Handy–Bessis bounds for the asymmetric double well x⁶ − 2x⁵ − 0.25x⁴ + x³ + 0.5x²

A particle on the whole line has H = p² + V, with V = x⁶ − 2x⁵ − 0.25x⁴ + x³ + 0.5x² and ħ = 2m = 1. V has a local minimum of −0.563 at x ≈ 1.51; a local minimum of 0 at x = 0; a local maximum of 0.337 at x ≈ 0.818. Bound the lowest level, E₀.

Bounds, including derived ones, are rounded outwards (lower ones down, upper ones up). Widths come from the printed numbers.

The lowest state has no node, so μₜ = ∫xᵗψ dx are the moments of a positive measure. For a test function h, (H − E)h = R with
  R = −h″ + (x⁶ − 2x⁵ − 0.25x⁴ + x³ + 0.5x² − E)h.
At E = E₀, ∫Rψ dx = 0. Taking h = xᵗ gives
  μₜ₊₆ − 2μₜ₊₅ − 0.25μₜ₊₄ + μₜ₊₃ + 0.5μₜ₊₂ − Eμₜ − t(t − 1)μₜ₋₂ = 0
With μ₀ = 1, in terms of E, μ₁, μ₂, μ₃, μ₄ and μ₅,
  μ₆ = E − 0.5μ₂ − μ₃ + 0.25μ₄ + 2μ₅
  μ₇ = 2E + Eμ₁ − μ₂ − 2.5μ₃ − 0.5μ₄ + 4.25μ₅
  μ₈ = (32 + 68E + 32Eμ₁ − 34μ₂ + 16Eμ₂ − 84μ₃ − 23μ₄ + 128μ₅)/16
  μ₉ = (64 + 128E + 96μ₁ + 68Eμ₁ − 64μ₂ + 32Eμ₂ − 162μ₃ + 16Eμ₃ − 52μ₄ + 233μ₅)/16

Their Hankel matrix must be positive. For instance,
  μ₄μ₆ − μ₅² = Eμ₄ − 0.5μ₂μ₄ − μ₃μ₄ + 0.25μ₄² + 2μ₄μ₅ − μ₅² ≥ 0
Where that fails, some h has R > 0, which the integral above forbids at E₀. At E = 0,
  h = x⁴ − 3x³ − 8x² + 15x + 28
  h″ = 12x² − 18x − 16
  R = x¹⁰ − 5x⁹ − 2.25x⁸ + 32.75x⁷ − 2.5x⁶ − 69.25x⁵ + 4x⁴ + 35.5x³ + 2x² + 18x + 16
R is positive, with minimum 0.39 at x ≈ 1.52. As h > 0 too, the local energy E + R/h exceeds E, and E₀ > 0 (Barta).
At E = 1.4,
  h = x⁶ − 2x⁵ − 20x⁴ + 30x³ + 140x² − 120x − 260
  h″ = 30x⁴ − 40x³ − 240x² + 180x + 280
  R = x¹² − 4x¹¹ − 16.25x¹⁰ + 71.5x⁹ + 83.5x⁸ − 428.5x⁷ − 36.4x⁶ + 707.8x⁵ + 13x⁴ − 322x³ − 86x² − 12x + 84
R is positive, with minimum 12 at x ≈ 0.740. Here h changes sign at x ≈ −1.20 and 2.11. Kept only where h < 0, so that hR < 0, the test function is a trial state of energy below E, so E₀ < 1.4.
The table has the best bounds found as more moments are used, each with an exactly checked h. Diagonalization guides the search for E. The interval's width is relative to the first excitation energy, E₁ − E₀ ≈ 2.20.

moments up to | matrix size | E₀ | width | seconds
x⁶ | 4 | ≥ −0.6 | — | 0.03
x⁸ | 5 | ≥ −0.6 | — | 0.03
x¹⁰ | 6 | ≥ 0.03 | — | 0.04
x¹² | 7 | [0.53, 1.28] | 0.34 | 0.04
x¹⁴ | 8 | [0.64, 1.06] | 0.19 | 0.05
x¹⁶ | 9 | [0.65, 0.95] | 0.14 | 0.06
x²⁰ | 11 | [0.840, 0.870] | 0.014 | 0.09
x²⁴ | 13 | [0.8500, 0.8574] | 0.0034 | 0.1
x²⁸ | 15 | [0.8520, 0.85363] | 7.4×10⁻⁴ | 0.2
x³² | 17 | [0.85319, 0.85344] | 1.1×10⁻⁴ | 0.3
x⁴⁰ | 21 | [0.8532647, 0.8532710] | 2.9×10⁻⁶ | 0.5

Any positive factor may multiply both the measure and the test function, which changes the recursion. With moments up to x¹⁶, and factors scaled to the diagonalized state's size:

factor | E₀ | width
exp(−0.16x²) | [0.70, 0.92] | 0.10
exp(−0.4x²) | [0.805, 0.93] | 0.057
exp(−x²) | [0.73, 0.891] | 0.073
exp(−0.05x⁴) | [0.78, 0.873] | 0.042
exp(−0.1x⁴) | [0.814, 0.876] | 0.028
exp(−0.3x⁴) | ≤ 1.4 | —

With the factor exp(−0.1x⁴),
  R = −h″ + 0.8x³h′ + (0.84x⁶ − 2x⁵ − 0.25x⁴ + x³ + 1.7x² − E)h
  0.84μₜ₊₆ − 2μₜ₊₅ − 0.25μₜ₊₄ + μₜ₊₃ + 0.1(8t + 17)μₜ₊₂ − Eμₜ − t(t − 1)μₜ₋₂ = 0
At E = 0.8,
  h = x⁸ − 2x⁷ − 8x⁶ + 5x⁵ + 40x⁴ + x³ − 99x² + 70x + 230
  h′ = 8x⁷ − 14x⁶ − 48x⁵ + 25x⁴ + 160x³ + 3x² − 198x + 70
  h″ = 56x⁶ − 84x⁵ − 240x⁴ + 100x³ + 480x² + 6x − 198
  R = 0.84x¹⁴ − 3.68x¹³ − 2.97x¹² + 21.7x¹¹ + 31.7x¹⁰ − 103.01x⁹ − 142.96x⁸ + 326.65x⁷ + 225.35x⁶ − 492.4x⁵ − 106.2x⁴ + 304.2x³ − 9.8x² − 62x + 14
R is positive, with minimum 0.54 at x ≈ 0.360. Also h > 0, so E₀ > 0.8.
At E = 1,
  h = x⁶ − 7x⁴ + 20x² − 15x − 43.7
  h′ = 6x⁵ − 28x³ + 40x − 15
  h″ = 30x⁴ − 84x² + 40
  R = 0.84x¹² − 2x¹¹ − 6.13x¹⁰ + 15x⁹ + 25.05x⁸ − 59.6x⁷ − 47.008x⁶ + 111.15x⁵ + 38.925x⁴ − 81.2x³ − 10.29x² + 15x + 3.7
R is positive, with minimum 0.48 at x ≈ 0.772. Here h changes sign at x ≈ −1.51 and 2.43, so E₀ < 1.

moments up to | E₀ with this factor | width | seconds
x⁶ | ≥ −0.6 | — | 0.03
x⁸ | [−0.1, 2.0] | 0.95 | 0.04
x¹⁰ | [0.56, 1.8] | 0.56 | 0.04
x¹² | [0.58, 0.95] | 0.17 | 0.05
x¹⁴ | [0.814, 0.95] | 0.062 | 0.06
x¹⁶ | [0.814, 0.876] | 0.028 | 0.06
x²⁰ | [0.846, 0.8550] | 0.0041 | 0.1
x²⁴ | [0.85285, 0.85349] | 2.9×10⁻⁴ | 0.1
x²⁸ | [0.85319, 0.853295] | 4.8×10⁻⁵ | 0.1
x³² | [0.8532638, 0.8532710] | 3.3×10⁻⁶ | 0.2
x⁴⁰ | [0.85326878, 0.85326887] | 4.1×10⁻⁸ | 0.4

E₀ is concave in the coefficient of x⁵ in V, with slope ⟨x⁵⟩. The same method gives E₀ ≥ 0.822722 at −2.02 and E₀ ≥ 0.8806707 at −1.98. The chords to E₀ ≤ 0.85326887 at −2 put ⟨x⁵⟩ in [1.37, 1.53], and diagonalization gives 1.44.

Perturbation theory about the oscillator 4x², whose lowest state is exp(−x²), multiplies that state by 1 + h₁ + h₂ + …, with
  h₁ = (60x + 165x² + 40x³ − 30x⁴ + 48x⁵ − 20x⁶)/480
Its partial sums, of the terms as rounded, compare with the best bounds on E₀ as follows.

order | energy term | sum | (sum − nearer bound)/(E₁ − E₀)
0 and 1 | 21/16 ≈ 1.313 | 1.313 | 0.21
2 | −5313/16384 ≈ −0.324 | 0.989 | 0.062
3 | ≈ 0.899 | 1.888 | 0.47
4 | ≈ −9.200 | −7.312 | −3.7
5 | ≈ 127.555 | 120.243 | 54

Let E* be the lowest level for V = x⁶ − 2x⁵ − 0.125x⁴ + x³ + 0.5x². With test functions exp(−0.1x⁴) h,
  R = −h″ + 0.8x³h′ + (0.84x⁶ − 2x⁵ − 0.125x⁴ + x³ + 1.7x² − E)h
  0.84μₜ₊₆ − 2μₜ₊₅ − 0.125μₜ₊₄ + μₜ₊₃ + 0.1(8t + 17)μₜ₊₂ − Eμₜ − t(t − 1)μₜ₋₂ = 0
  μ₆ = (200E − 340μ₂ − 200μ₃ + 25μ₄ + 400μ₅)/168
  μ₇ = (10000E + 4200Eμ₁ − 17000μ₂ − 20500μ₃ − 2950μ₄ + 20525μ₅)/3528
At E = 0.6,
  h = x⁴ − 4x² + 4x + 12
  h′ = 4x³ − 8x + 4
  h″ = 12x² − 8
  R = 0.84x¹⁰ − 2x⁹ − 3.485x⁸ + 12.36x⁷ + 7.48x⁶ − 28.5x⁵ − 11.3x⁴ + 22x³ + 10.8x² − 2.4x + 0.8
R is positive, with minimum 0.29 at x ≈ 1.44. Also h > 0, so E* > 0.6.
At E = 1.1,
  h = x⁶ − 7x⁴ + 22x² − 12.4x − 43.2
  h′ = 6x⁵ − 28x³ + 44x − 12.4
  h″ = 30x⁴ − 84x² + 44
  R = 0.84x¹² − 2x¹¹ − 6.005x¹⁰ + 15x⁹ + 25.855x⁸ − 61.416x⁷ − 49.638x⁶ + 109.95x⁵ + 43.3x⁴ − 74.2x³ − 13.64x² + 13.64x + 3.52
R is positive, with minimum 0.24 at x ≈ −0.322. Here h changes sign at x ≈ −1.47 and 2.32, so E* < 1.1.
Moments up to x⁴⁰ put E* in [0.96510125, 0.96510134], and E* − E₀ in [0.11183238, 0.11183256].